Moment hierarchy for the spin-1 Heisenberg model on a five-coordinated tetragonal net, J = (1, 1, 1)

Spins 1 sit on an infinite five-coordinated tetragonal net. Its 3D cell has eight sites (A1 to A8), and A7(1,1,0) is A7 shifted by (1,1,0) cells. Each cell's 20 bonds form three symmetry classes:
class 1, J₁ = 1: A1–A3, A1–A4, A2–A7(1,1,0), A2–A8(1,0,−1), A3–A5, A4–A5, A6–A7, A6–A8(0,−1,−1) (making squares)
class 2, J₂ = 1: A1–A3(0,1,0), A1–A4(1,0,−1), A2–A7(1,0,0), A2–A8, A3–A5(1,0,0), A4–A5(0,1,1), A6–A7(1,0,0), A6–A8 (making squares)
class 3, J₃ = 1: A1–A2, A3–A7(1,0,1), A4–A8(0,0,1), A5–A6 (making dimers)
H = Σ J Sᵢ·Sⱼ counts each bond once, with ħ = 1. Bound the ground-state energy per site, e.

Bounds and proved ranges are rounded outwards (lower ends down, upper ends up), and a tiny safety margin can shift even round values. Gaps and percentages come from the printed numbers.

Let c₁, c₂, c₃ be the means of ⟨S·S⟩ over each class. Then e = c₁ + c₂ + 0.5 c₃. Squares give a first bound. Their four-spin terms cancel by S×S = iS, and an unbonded pair is given its extreme S·S.
Let S be A1's spin, and L₁ the sum over A3, A4, L₂ the sum over A3(0,1,0), A4(1,0,−1) and L₃ the spin of A2. For U = −6S − L₁ − L₂ − L₃ + iS×(L₁ + L₂ + L₃) and V = 6 + S·(L₁ + L₂ + L₃),
  0 ≤ U†·U + V² = 108 + 33S·L₁ + 33S·L₂ + 33S·L₃ + 3L₁² + 6L₁·L₂ + 6L₁·L₃ + 3L₂² + 6L₂·L₃ + 3L₃².
On average S·L₁ = 2c₁, S·L₂ = 2c₂, S·L₃ = c₃, L₁² ≤ 6, L₁·L₂ ≤ 4, L₁·L₃ ≤ 2, L₂² ≤ 6, L₂·L₃ ≤ 2 and L₃² = 2, so 66c₁ + 66c₂ + 33c₃ ≥ −198.
Multiplying by 1/66 gives e ≥ −3.0000.

Any state bounds e from above. These repeat a unit along the given cell vectors, perhaps with commuting or disjoint gates on top, so that interval arithmetic can evaluate them on the infinite lattice.
optimized unit | repeated by | e ≤
eight unentangled spins | (1,0,0) (0,1,0) (0,0,1) | −2.5 + 10⁻⁶
eight spins with 20 commuting gates exp(−iθSᶻSᶻ), one a bond, in local axes | (1,0,0) (0,1,0) (0,0,1) | −2.7620
one 8-site cluster | (1,0,0) (0,1,0) (0,0,1) | −2.6421
one 8-site cluster joined by two 3-site and one 2-site gate | (1,0,0) (0,1,0) (0,0,1) | −2.7141

The matrix ⟨P†Q⟩ over any list of operators is positive semidefinite in every state. A ground state averaged over symmetries keeps its energy, so entries can be equated under translations and 16 point operations, and many vanish or coincide by spin symmetries and time reversal. Optimizing over the remaining entries, or moments, is a semidefinite program, whose dual certificate is verified in interval arithmetic. The list is centred on A1, with 1 included, and reach is the sum of an operator's sites' distances from the centre, in bonds. For example, with A1, A3, A3(0,1,0) as sites 0 to 2, the matrix's real part, summed over components, includes
P \ Q | S₀ | S₁ | S₂ | iS₀×S₁ | iS₀×S₂
S₀ | 2 | c₁ | c₂ | −c₁ | −c₂
S₁ | c₁ | 2 | ⟨S₁·S₂⟩ | c₁ | 0
S₂ | c₂ | ⟨S₁·S₂⟩ | 2 | 0 | c₂
iS₀×S₁ | −c₁ | c₁ | 0 | 4 − c₁ − ⟨(S₀·S₁)²⟩ | 2⟨S₁·S₂⟩ − Re⟨(S₀·S₁)(S₀·S₂)⟩
iS₀×S₂ | −c₂ | 0 | c₂ | 2⟨S₁·S₂⟩ − Re⟨(S₀·S₁)(S₀·S₂)⟩ | 4 − c₂ − ⟨(S₀·S₂)²⟩

rung | operators added (how many) | moments | e ≥ | relative gap to −2.7620 | uncertified c₁, c₂, c₃ | seconds
1 | Sᵢ to reach 1 (6) | 9 | −5.0001 | 81% | −2.00, −2.00, −2.00 | <0.1
2 | Sᵢ to reach 2 (24) | 54 | −5.0001 | 81% | −2.00, −2.00, −2.00 | <0.1
3 | Sᵢ·Sⱼ on bonds to reach 3 (25) | 157 | −5.0001 | 81% | −2.00, −2.00, −2.00 | <0.1
4 | Sᵢ×Sⱼ on bonds to reach 3 (25) | 343 | −2.9833 | 8.0% | −1.19, −1.19, −1.20 | 0.1
5 | rank-2 SᵢSⱼ on bonds to reach 3 (25) | 343 | −2.9791 | 7.9% | −1.19, −1.19, −1.20 | 0.1
6 | products of spins two steps apart to reach 2 (84) | 1192 | −2.8592 | 3.5% | −1.15, −1.15, −1.14 | 1
7 | three-spin products to reach 2 (40) | 1260 | −2.8549 | 3.4% | −1.14, −1.14, −1.13 | 2
8 | Sᵢ to reach 4 (157); Sᵢ·Sⱼ on bonds to reach 5 (95) | 4183 | −2.8334 | 2.6% | −1.13, −1.13, −1.13 | 29
Rank 2 is the symmetric traceless part of the tensor product, and pairs two steps apart get all three products. Three-spin products live on connected triples, as Sᵢ(Sⱼ·Sₖ) and Sᵢ·(Sⱼ×Sₖ). The levels of a two-arm star require 2c₁ ≥ −3, but rungs 1, 2 and 3 have −4.00, −4.00 and −4.00. Rung 4 has −2.38.

Starting from rung 7's −2.8549, each group of operators is either dropped or extended by one shell, and the extensions' gains were used to choose rung 8:
operators | e ≥ if dropped | next reach (how many) | moments | e ≥ if extended
Sᵢ | −3.0112 | 3 (69) | 1684 | −2.8432
Sᵢ·Sⱼ on bonds | −2.8760 | 5 (95) | 2199 | −2.8546
Sᵢ×Sⱼ on bonds | −2.9390 | 5 (95) | 3134 | −2.8468
rank-2 SᵢSⱼ on bonds | −2.8550 | not run | – | –
products of spins two steps apart | −2.9260 | not run | – | –
three-spin products | −2.8592 | 3 (120) | 2166 | −2.8462
Dropping Sᵢ costs most, 0.1563 or 168% of that rung's gap. Of the extensions that were run, that of Sᵢ gains most, 0.0117 or 13% of that rung's gap.

Rung 8 raises the −3.0000 worked out above to −2.8334, with a separate certificate that isn't printed. So −2.8334 ≤ e ≤ −2.7620, which is 0.2620 to 0.3334 below the unentangled state's −2.5. Quantum Monte Carlo on 1728 sites at temperature 1/20 gives an uncertified −2.7951 ± 0.0007, 54% of the way from the lower bound to the upper. Minimizing and maximizing a mean under rung 7 and e ≤ −2.7620 bounds it too.
symmetry-averaged mean | rung 8, uncertified | best trial state | proved range
c₁ | −1.134 | −1.105 | −1.307 to −0.910
c₂ | −1.135 | −1.105 | −1.307 to −0.910
c₃ | −1.129 | −1.105 | −1.415 to −0.778
S·S on A1–A8 (2 steps) | 0.897 | not run | 0.617 to 0.996
S·S on A1–A5 (2 steps) | 0.924 | not run | ≥ 0.633
S·S on A1–A2(0,0,1) (3 steps) | −0.895 | not run | −1.266 to −0.420
S·S on A1–A6(1,0,0) (3 steps) | −0.895 | not run | not run
S·S on A1–A1(0,0,1) (4 steps) | 0.891 | not run | not run

At other values of the spin S, rung 7 and a state with commuting gates, its repeating unit and angles chosen afresh for each row, give these bounds, beside the rung's uncertified means, all divided by S²:
S | e/S² ≥ | e/S² ≤ | relative gap | c₁ | c₂ | c₃ | S·S on A1–A8
1/2 | −3.2589 | −3.0468 | 7.0% | −1.31 | −1.31 | −1.28 | 0.82
3/2 | −2.7304 | −2.6720 | 2.2% | −1.09 | −1.09 | −1.09 | 0.94
2 | −2.6704 | −2.6280 | 1.6% | −1.07 | −1.07 | −1.06 | 0.95
5/2 | −2.6351 | −2.6019 | 1.3% | −1.05 | −1.05 | −1.05 | 0.96
3 | −2.6120 | −2.5847 | 1.1% | −1.05 | −1.05 | −1.04 | 0.97